Testing a local energy with a kink for a quadratic-plus-quartic potential on the line

(a) A particle on the line has H = −d²/dx² + V with V = x⁴/4 + x² (ħ²/2m = 1). E₀ is its lowest energy. It is claimed that ξ = exp(|x| − 5x²/4 + |x|³/6) has Hξ/ξ ≥ C = 3/2 for x ≠ 0, and hence that E₀ ≥ C. Check the argument and its conclusion.
(b) As in (a), with V = x⁴ + x², ξ = exp(|x| − 3x²/2 + 7|x|³/24) and C = 15/8.
(c) As in (a), with V = 9x⁴ + x², ξ = exp(|x| − 21x²/10 + 2|x|³/15) and C = 16/5.

Bounds are rounded outwards (lower ones down, upper ones up). Gaps and percentages come from the rounded numbers as printed.

(a) The ground state has no node, so work among even states. By symmetry all formulas are written for x > 0.

With W = −ξ′/ξ = −x²/2 + 5x/2 − 1 and U = V + W′ − W²,
  W′ = 5/2 − x and W² = x⁴/4 − 5x³/2 + 29x²/4 − 5x + 1
  U = 5x³/2 − 25x²/4 + 4x + 3/2
  U − 3/2 = 5x³/2 − 25x²/4 + 4x = (5/2)x(x − 5/4)² + 3x/32 ≥ 0
so the premise is right. But W jumps from 1 to −1 at the origin, which adds −2δ(x) to U. The argument proves only H + 2δ(x) ≥ 3/2.

The state ψ = e^(−ax²/2) has ⟨xⁿ⁺²⟩/⟨xⁿ⟩ = (n + 1)/(2a), and kinetic energy a/2. So ⟨H⟩ = a/2 + 3/(16a²) + 1/(2a), which has a minimum near a = 1.26, and a = 4/3 gives E₀ ≤ 2/3 + 27/256 + 3/8 = 881/768 < 1.1472. That is less than C, so the conclusion is false.

A valid lower bound. For real W(x), integrating ‖ψ′ + Wψ‖² by parts gives H = A†A + U, with A = d/dx + W and U = V + W′ − W² (W(0) = 0 leaves no boundary term). As A†A ≥ 0, E₀ ≥ inf U, and a number lies under U if the difference can be written with no negative term. With W = bx² + ax, U = (1/4 − b²)x⁴ − 2abx³ + (1 − a²)x² + 2bx + a, and inf U is largest near a = 1.10 and b = 0.0962. For W = x²/10 + 11x/10,
  W′ = x/5 + 11/10 and W² = x⁴/100 + 11x³/50 + 121x²/100
  U = 6x⁴/25 − 11x³/50 − 21x²/100 + x/5 + 11/10
  U − 11/10 = 6x⁴/25 − 11x³/50 − 21x²/100 + x/5 = x(x − 1)²(6x/25 + 11/80) + (49/400)x(x − 5/7)² ≥ 0
so E₀ ≥ 11/10 = 1.1.

So 1.1000 ≤ E₀ ≤ 1.1472, a gap of 4.1% of the zero-point energy. Numerically (uncertified) E₀ ≈ 1.14190. On the same scale the lower bound misses it by 3.7%, and the upper by 0.46%. C = 1.5 lies above the numerical E₀ by 31% of that scale.

(b) With W = −ξ′/ξ = −7x²/8 + 3x − 1 and U = V + W′ − W²,
  W′ = 3 − 7x/4 and W² = 49x⁴/64 − 21x³/4 + 43x²/4 − 6x + 1
  U = 15x⁴/64 + 21x³/4 − 39x²/4 + 17x/4 + 2
  U − 15/8 = 15x⁴/64 + 21x³/4 − 39x²/4 + 17x/4 + 1/8 = x(x − 9/10)²(15x/64 + 363/64) + (69/256)(x − 2/3)² + 97x/6400 + 1/192 ≥ 0
so the premise is right. But W jumps from 1 to −1 at the origin, which adds −2δ(x) to U. The argument proves only H + 2δ(x) ≥ 15/8.

The state ψ = e^(−ax²/2) has ⟨xⁿ⁺²⟩/⟨xⁿ⟩ = (n + 1)/(2a), and kinetic energy a/2. So ⟨H⟩ = a/2 + 3/(4a²) + 1/(2a), which has a minimum near a = 1.67, and a = 3/2 gives E₀ ≤ 3/4 + 1/3 + 1/3 = 17/12 < 1.417. That is less than C, so the conclusion is false.

A valid lower bound. With W = bx² + ax, U = (1 − b²)x⁴ − 2abx³ + (1 − a²)x² + 2bx + a, and inf U is largest near a = 1.31 and b = 0.267. For W = x²/4 + 13x/10,
  W′ = x/2 + 13/10 and W² = x⁴/16 + 13x³/20 + 169x²/100
  U = 15x⁴/16 − 13x³/20 − 69x²/100 + x/2 + 13/10
  U − 13/10 = 15x⁴/16 − 13x³/20 − 69x²/100 + x/2 = x(x − 4/5)²(15x/16 + 29/40) + (1/8)x(x − 13/25)² + 11x/5000 ≥ 0
so E₀ ≥ 13/10 = 1.3.

So 1.300 ≤ E₀ ≤ 1.417, a gap of 8.4% of the zero-point energy. Numerically (uncertified) E₀ ≈ 1.3924. On the same scale the lower bound misses it by 6.6%, and the upper by 1.8%. C = 1.875 lies above the numerical E₀ by 35% of that scale.

(c) With W = −ξ′/ξ = −2x²/5 + 21x/5 − 1 and U = V + W′ − W²,
  W′ = 21/5 − 4x/5 and W² = 4x⁴/25 − 84x³/25 + 461x²/25 − 42x/5 + 1
  U = 221x⁴/25 + 84x³/25 − 436x²/25 + 38x/5 + 16/5
  U − 16/5 = 221x⁴/25 + 84x³/25 − 436x²/25 + 38x/5 = x(x − 2/3)²(221x/25 + 536/75) + 8x(x − 37/50)² + 724x/16875 ≥ 0
so the premise is right. But W jumps from 1 to −1 at the origin, which adds −2δ(x) to U. The argument proves only H + 2δ(x) ≥ 16/5.

The state ψ = e^(−ax²/2) has ⟨xⁿ⁺²⟩/⟨xⁿ⟩ = (n + 1)/(2a), and kinetic energy a/2. So ⟨H⟩ = a/2 + 27/(4a²) + 1/(2a), which has a minimum near a = 3.11, and a = 3 gives E₀ ≤ 3/2 + 3/4 + 1/6 = 29/12 < 2.417. That is less than C, so the conclusion is false.

A valid lower bound. With W = bx² + ax, U = (9 − b²)x⁴ − 2abx³ + (1 − a²)x² + 2bx + a, and inf U is largest near a = 2.15 and b = 0.987. For W = x² + 13x/6,
  W′ = 2x + 13/6 and W² = x⁴ + 13x³/3 + 169x²/36
  U = 8x⁴ − 13x³/3 − 133x²/36 + 2x + 13/6
  U − 53/25 = 8x⁴ − 13x³/3 − 133x²/36 + 2x + 7/150 = (x − 5/8)²(8x² + 17x/3 + 151/2688) + (1675/8064)(x − 69/200)² ≥ 0
so E₀ ≥ 53/25 = 2.12.

So 2.120 ≤ E₀ ≤ 2.417, a gap of 13% of the zero-point energy. Numerically (uncertified) E₀ ≈ 2.3760. On the same scale the lower bound misses it by 11%, and the upper by 1.7%. C = 3.2 lies above the numerical E₀ by 35% of that scale.